Rydberg blockade on a 14-site patch of the kagome lattice, at detuning Δ = 6

14 atoms sit on a triangular grid of spacing 1 (dots are empty):
 1   .   2   .   3
   4   5   6   7
 .   8   .   9   .
  10  11  12  13
 .   .  14   .   .
A radius of 2.3 blockades 53 pairs. No such pair may be doubly excited. In units of half the Rabi frequency, H = −Σ σˣᵢ − Δk on the allowed configurations, where k counts excited atoms and Δ = 6. Bound the lowest energy E₀.

Bounds, including those on Hψ/ψ, ⟨k⟩ and the cliques' levels, are rounded outwards (lower ones down, upper ones up). Widths come from the printed bounds.

Keeping the blockade only inside the cliques {1,2,4,5,8}, {3,6,7}, {9,11,12,13,14}, {10} enlarges the space, which can only lower the energy. Each clique is then a superatom whose drive grows as √size, with lowest level −(6 + √(36 + 4×5))/2 > −6.742, −(6 + √(36 + 4×3))/2 > −6.465 and −(6 + √(36 + 4×1))/2 > −6.163, so E₀ ≥ −2×6.742 − 6.465 − 6.163 = −26.112.

Off-diagonal elements are ≤ 0, so E₀ ≥ min Hψ/ψ for any ψ > 0 (Barta). The N(k) configurations with k excitations leave at most F(k) atoms free to be excited. Take ψ = 1.86ᵏ. Then Hψ/ψ (last column) is lowest for an excited set that leaves the most free:
k | N | such a set | its free atoms | F | −k/1.86 − 6k − 1.86F ≥
0 | 1 | {} | {1…14} | 14 | −26.04
1 | 14 | {1} | {3,6,7,9…14} | 9 | −23.28
2 | 38 | {1,3} | {10…14} | 5 | −22.38
3 | 21 | {1,3,10} | {13} | 1 | −21.48
4 | 1 | {1,3,10,13} | {} | 0 | −26.16
So this ψ gives E₀ ≥ −26.16. From above, ψ = 31ᵏ weights the rows by N×961ᵏ, mostly k = 3 (2.138%) and k = 4 (97.858%). The unrounded weights give ⟨k⟩ ≥ 3.978, so E₀ ≤ −(6 + 2/31)⟨k⟩ ≤ −24.12.

Now let ψ be any function of k. Barta gives E₀ ≥ −24.74 if every ratio r(k) = ψ(k+1)/ψ(k) has F(k)r(k) ≤ 24.74 − 6k − k/r(k−1). Rounding each down:
  r(0) = 24.74/14 → 1.767
  r(1) = (24.74 − 6 − 1/1.767)/9 → 2.019
  r(2) = (24.74 − 12 − 2/2.019)/5 → 2.349
  r(3) = (24.74 − 18 − 3/2.349)/1 → 5.462
and finally 24.74 − 24 − 4/5.462 ≈ 0.0077 ≥ 0. This is a tridiagonal eigenproblem with squared off-diagonals (k+1)F(k) = 14, 18, 15, 4. Rayleigh's upper bound replaces F(k) by its mean (k+1)N(k+1)/N(k), giving 14, 2²×38/14 ≈ 10.9, 3²×21/38 ≈ 4.97, 4²×1/21 ≈ 0.762.

Or each excited atom brings its own factor:
atoms | neighbours | factor | true occupation ≈
1, 3 | 1: {2,4,5,8} | 5.5 | 0.97
10, 13 | 10: {4,5,8,11,12,14} | 5.49 | 0.97
14 | 14: {8…13} | 0.48 | <0.0001
4, 7 | 4: {1,2,5,6,8,10,11} | 0.43 | <0.0001
2 | 2: {1,3…9} | 0.16 | <0.0001
11, 12 | 11: {4,5,6,8,9,10,12,13,14} | 0.24 | <0.0001
5, 6 | 5: {1,2,4,6…12} | 0.22 | <0.0001
8, 9 | 8: {1,2,4,5,6,9,10,11,12,14} | 0.16 | <0.0001
Of the 75 configurations, none is worse than the first of these three:
  {3,5,14} excited, none free: −18 − 1/5.5 − 1/0.22 − 1/0.48 ≥ −24.811
  {4,7,14} excited, none free: −18 − 2/0.43 − 1/0.48 ≥ −24.735
  {1,3,10,13} excited, none free: −24 − 2/5.5 − 2/5.49 ≥ −24.728
So E₀ ≥ −24.811, against −26.16 with one factor.

Barta's and Rayleigh's bounds, each optimized separately, with parameters counted after symmetry and widths relative to the 0.650196 that driving provably gains below −24:
  ψ(k), from the two tridiagonal eigenvalues (4 parameters): [−24.7332, −24.1336], 92%
  a factor per excited atom (8 parameters): [−24.7276, −24.6501], 12%
  × a function of k (11 parameters): [−24.6529, −24.6501], 0.43%
  × a factor per free atom (18 parameters): [−24.650242, −24.650196], 0.0071%
  × pair factors at distance 2 in the blockade graph (34 parameters, 0.1 s): [−24.650199, −24.650196], <0.001%
  eigenvector (all 75 configurations): [−24.650197, −24.650196]

Eigenvectors also give E₀ ≥ −23.6772 at Δ = 5.75 and −25.6254 at 6.25. By concavity in Δ, the ground state's ⟨k⟩ lies between 4(24.650196 − 23.6772) = 3.891984 and 4(25.6254 − 24.650196) = 3.900816. So a measurement finds the one maximum independent set with probability ≥ ⟨k⟩ − 3 ≥ 0.891984 (numerically 0.90).